The order of the low levels of LiHeH₂⁵⁺ (centred triangle, R = 1.25 bohr)

Two electrons move in the continuum around fixed nuclei: Li, H(1) and H(2) form an equilateral triangle, at a distance R from He at its centre, where R = 1.25. In atomic units Ĥ = h₁ + h₂ + 1/r₁₂, with h = −∇²/2 − 2/r_He − 3/r_Li − 1/r_H(1) − 1/r_H(2). Energies omit the nuclear repulsion, 2·2/1.25 + 6/1.25 + 1/2.165 + 2·3/2.165 ≈ 11.233. The point group is C2v, with He at (0, 0, −0.36), Li at (0, 0, 0.89), H(1) at (0, 1.08, −0.98) and H(2) at (0, −1.08, −0.98). Levels are numbered 1¹A₁, 2¹A₁, … in each sector. How much of their order can be proved?

Bounds are rounded outwards (lower ones down, upper ones up). Gaps come from the printed numbers.

The states of h below −1.47 are counted by the eigenvalues above 1 of its Birman–Schwinger kernel. Expanding that in 1540 Sturmians, with a bound on the rest, shows that eigenvalue number 22 is at most 0.98, so there are only 21: 10×a₁ + 5×b₂ + 4×b₁ + 2×a₂. Gaussian orbitals |i⟩ approximate those, and 2×b₁ + 3×a₁ + 2×b₂ more allow for correlation. Bounds on their residuals prove h ≥ Σ eᵢ|i⟩⟨i| − 1.47(1 − P), where P projects on all 28. These are the main ones used below, with their radius about the centre of charge, their mean inverse distance from each kind of centre (which shows where they sit) and their e:

orbital | √⟨r²⟩ | ⟨1/r_He⟩ | ⟨1/r_Li⟩ | ⟨1/r_H(1)⟩ | e
1a₁ | 0.957 | 1.01 | 2.74 | 0.51 | −7.180
2a₁ | 0.908 | 2.04 | 1.16 | 0.77 | −5.549
1b₂ | 1.40 | 0.89 | 0.70 | 0.83 | −3.741
1b₁ | 1.38 | 0.85 | 0.84 | 0.55 | −3.451
3a₁ | 1.7 | 0.94 | 0.63 | 0.84 | −3.211
4a₁ | 1.8 | 0.71 | 0.84 | 0.53 | −2.809
2b₂ | 1.7 | 0.66 | 0.77 | 0.71 | −2.802

Without repulsion a configuration has its bare energy, the sum of its e. A state with an electron outside P is only known to lie above −7.180 − 1.47 = −8.650, a ceiling on every bound from these orbitals. Bazley's projection restores part of the repulsion: by Cauchy–Schwarz, 1/r₁₂ is at least the operator that is (Q r₁₂ Q)⁻¹ on a set Q of configurations and 0 elsewhere, so that replacement lowers every level. Here Q holds all 784 products, and the true Ĥ in the same space gives upper bounds (23 s). Each gap is relative to the level's distance below the one-electron ion at −7.170.

level | leading configuration (uncertified) | its bare energy | lower | upper | gap
1¹A₁ | (1a₁)² 90% | −7.180 − 7.180 = −14.360 | −12.975 | −12.863 | 2.0%
1³A₁ | 1a₁ 2a₁ over 99% | −7.180 − 5.549 = −12.729 | −11.989 | −11.960 | 0.61%
2¹A₁ | 1a₁ 2a₁ 87% | −7.180 − 5.549 = −12.729 | −11.617 | −11.477 | 3.3%
1³B₂ | 1a₁ 1b₂ 97% | −7.180 − 3.741 = −10.921 | −10.289 | −10.262 | 0.87%
1¹B₂ | 1a₁ 1b₂ 94% | −7.180 − 3.741 = −10.921 | −10.247 | −10.209 | 1.3%
3¹A₁ | (2a₁)² 92% | −5.549 − 5.549 = −11.098 | −10.011 | −9.905 | 3.9%
1³B₁ | 1a₁ 1b₁ 97% | −7.180 − 3.451 = −10.631 | −9.926 | −9.897 | 1.1%
1¹B₁ | 1a₁ 1b₁ 94% | −7.180 − 3.451 = −10.631 | −9.857 | −9.809 | 1.8%
2³A₁ | 1a₁ 3a₁ 97% | −7.180 − 3.211 = −10.391 | −9.840 | −9.811 | 1.1%
4¹A₁ | 1a₁ 3a₁ 91% | −7.180 − 3.211 = −10.391 | −9.784 | −9.728 | 2.2%
3³A₁ | 1a₁ 4a₁ 97% | −7.180 − 2.809 = −9.989 | −9.384 | −9.356 | 1.3%
2³B₂ | 1a₁ 2b₂ 95% | −7.180 − 2.802 = −9.982 | −9.345 | −9.304 | 1.9%
5¹A₁ | 1a₁ 4a₁ 88% | −7.180 − 2.809 = −9.989 | −9.316 | −9.249 | 3.2%
2¹B₂ | 1a₁ 2b₂ 90% | −7.180 − 2.802 = −9.982 | −9.289 | −9.221 | 3.3%

The same calculation puts every other level at −9.080 or above, so exactly 8·1 + 6·3 = 26 states lie lower, counting each level's spin and spatial degeneracy. The proved order is 1¹A₁ < 1³A₁ < 2¹A₁ < 1³B₂ < 1¹B₂ < {3¹A₁, 1³B₁} < {1¹B₁, 2³A₁} < 4¹A₁ < 3³A₁ < {2³B₂, 5¹A₁, 2¹B₂}, with chains of overlapping enclosures in braces. Within braces, 2³B₂ lies below 2¹B₂. Repulsion puts 1¹B₂ below 3¹A₁, although 1a₁ 1b₂ starts 0.177 above (2a₁)².

Separate Temple–Lehmann bounds with correlated Gaussians narrow 1¹A₁ to [−12.8714840, −12.8714213], 1³A₁ to [−11.9615707, −11.9615308] and 1³B₂ to [−10.264670, −10.264316].

Where one configuration makes up at least half of both a triplet and a singlet of the same symmetry, the best of these enclosures test Hund's rule. The means are those of the pure configuration in each spin:

configuration | levels | ⟨r₁₂⟩ | ⟨1/r₁₂⟩ | singlet − triplet | lower level
1a₁ 2a₁ | 1³A₁, 2¹A₁ | 1.46, 1.16 | 0.770, 1.24 | [0.3445308, 0.4845707] | triplet
1a₁ 1b₂ | 1³B₂, 1¹B₂ | 1.71, 1.62 | 0.680, 0.776 | [0.017316, 0.055670] | triplet
1a₁ 1b₁ | 1³B₁, 1¹B₁ | 1.54, 1.42 | 0.760, 0.902 | [0.040, 0.117] | triplet
1a₁ 3a₁ | 2³A₁, 4¹A₁ | 2.05, 2.01 | 0.591, 0.698 | [0.027, 0.112] | triplet
1a₁ 4a₁ | 3³A₁, 5¹A₁ | 1.79, 1.77 | 0.651, 0.772 | [0.040, 0.135] | triplet
1a₁ 2b₂ | 2³B₂, 2¹B₂ | 1.80, 1.74 | 0.684, 0.789 | [0.015, 0.124] | triplet